Bosons at fillings 2/3, 3/2 and 6 of the lowest Landau level, with V₀ = 1 and V₄ = 0.3

Spinless bosons on the infinite plane are confined to the lowest Landau level, with ν particles per flux quantum. A pair with relative angular momentum m costs Vₘ, with V₀ = 1 and V₄ = 0.3, and all others zero. We bound e, the least energy per particle, in this projected model.

Bounds are rounded outwards: lower ones down, and upper ones (the trial states' energies) up. Gaps and percentages come from the printed numbers.

The guiding centres Rⱼ have a structure factor s = ⟨|Σⱼ exp(ik·Rⱼ)|²⟩/N ≥ 0, averaged over angles and without the mean density's peak. Write x = k² and [f] = ∫s f exp(−x/2) dx. A particle has on average aₘ = 2ν − 2(−1)ᵐ + [Lₘ] ≥ 0 partners of relative angular momentum m, with Laguerre's Lₘ(x). The statistics make aₘ = 0 for odd m. With U = L₀ + 0.3L₄ = 13/10 − (6/5)x + (9/10)x² − (1/5)x³ + (1/80)x⁴, e = ½ΣVₘaₘ = 1.3ν − 1.3 + [U]/2. Since s ≥ 0, any W ≤ U has [W] ≤ [U]. A certificate is a W whose moment the constraints bound from below. Interval arithmetic proves each inequality for all x > 0.

ν = 2/3. No short certificate was found that gains much.

ν = 3/2.
W = −0.17L₁ + 0.02L₃ + 0.3L₄ = 0.15 − 1.09x + 1.86x²/2 − 1.22x³/6 + 0.3x⁴/24 ≤ U

x | 0.5 | 1 | 2 | 4 | 7.4 | 10 | 15
U | 0.901 | 0.813 | 1.100 | 1.300 | −1.858 | 4.300 | 144
W | −0.187 | −0.201 | 0.263 | 0.857 | −1.902 | 3.917 | 140

So [W] = 0.9 − 0.3ν + 0.3a₄, and e ≥ 0.65 + 0.225 = 0.875.

ν = 6. Use the same certificate.

So [W] = 0.9 − 0.3ν + 0.3a₄, and e ≥ 6.5 − 0.45 = 6.05.

From above, a condensate with one vortex in each cell of area 2π has e = νΣU(G²) exp(−G²/2), over all reciprocal vectors. The triangular lattice's first shells, of six each, have G² = 4π/√3 times 1, 3 and 4, where U = −1.777, 1145 and 4703. The table sums all shells, unrounded. Laughlin's 1/p state has aₘ = 0 for m < p, so its energy is at most the largest that the constraints then allow.

State | ν = 2/3 | ν = 3/2 | ν = 6
triangular vortex lattice | 0.774 | 1.74 | 6.96
square vortex lattice | 1.013 | 2.28 | 9.12
domains of Laughlin's 1/2 and a vortex lattice | 0.847 (lattice at ν = 3/4) | 1.95 (lattice at ν = 7/4) | –

Optimized lower bounds follow, first from the pair constraints up to a given m, and last with one group of them left out.

Constraints | ν = 2/3 | ν = 3/2 | ν = 6 | Time
m ≤ 4 | 0 | 0.89 | 6.09 | 0.02 s
m ≤ 5 | 0 | 0.92 | 6.14 | 0.02 s
m ≤ 7 | 0 | 0.92 | 6.14 | 0.03 s
m ≤ 11 | 0 | 0.93 | 6.14 | 0.04 s
m ≤ 15 | 0 | 0.93 | 6.15 | 0.05 s
m ≤ 19 | 0 | 0.93 | 6.15 | 0.08 s
m ≤ 19 without the statistics' zeros | 0 | 0.55 | 5.50 | –
m ≤ 19 without aₘ ≥ 0 | −0.668 | 0.29 | 5.51 | –

With gaps relative to the best trial energy:
At ν = 2/3, 0 ≤ e ≤ 0.774 (100%); these constraints give only the trivial lower bound.
At ν = 3/2, 0.93 ≤ e ≤ 1.74 (47%).
At ν = 6, 6.15 ≤ e ≤ 6.96 (12%).

The first amplitudes at the relaxations' optima are uncertified, and 0 means under 0.0005. They're left out for ν = 2/3.

m | 0 | 2 | 4 | 6
ν = 3/2: aₘ with pair constraints | 1.87 | 10.47 | 0 | 8.32
in the best trial state | 3.48 | 9.20 | 0 | 12.86
ν = 6: aₘ with pair constraints | 12.30 | 38.12 | 0 | 46.07
in the best trial state | 13.92 | 36.79 | 0 | 51.43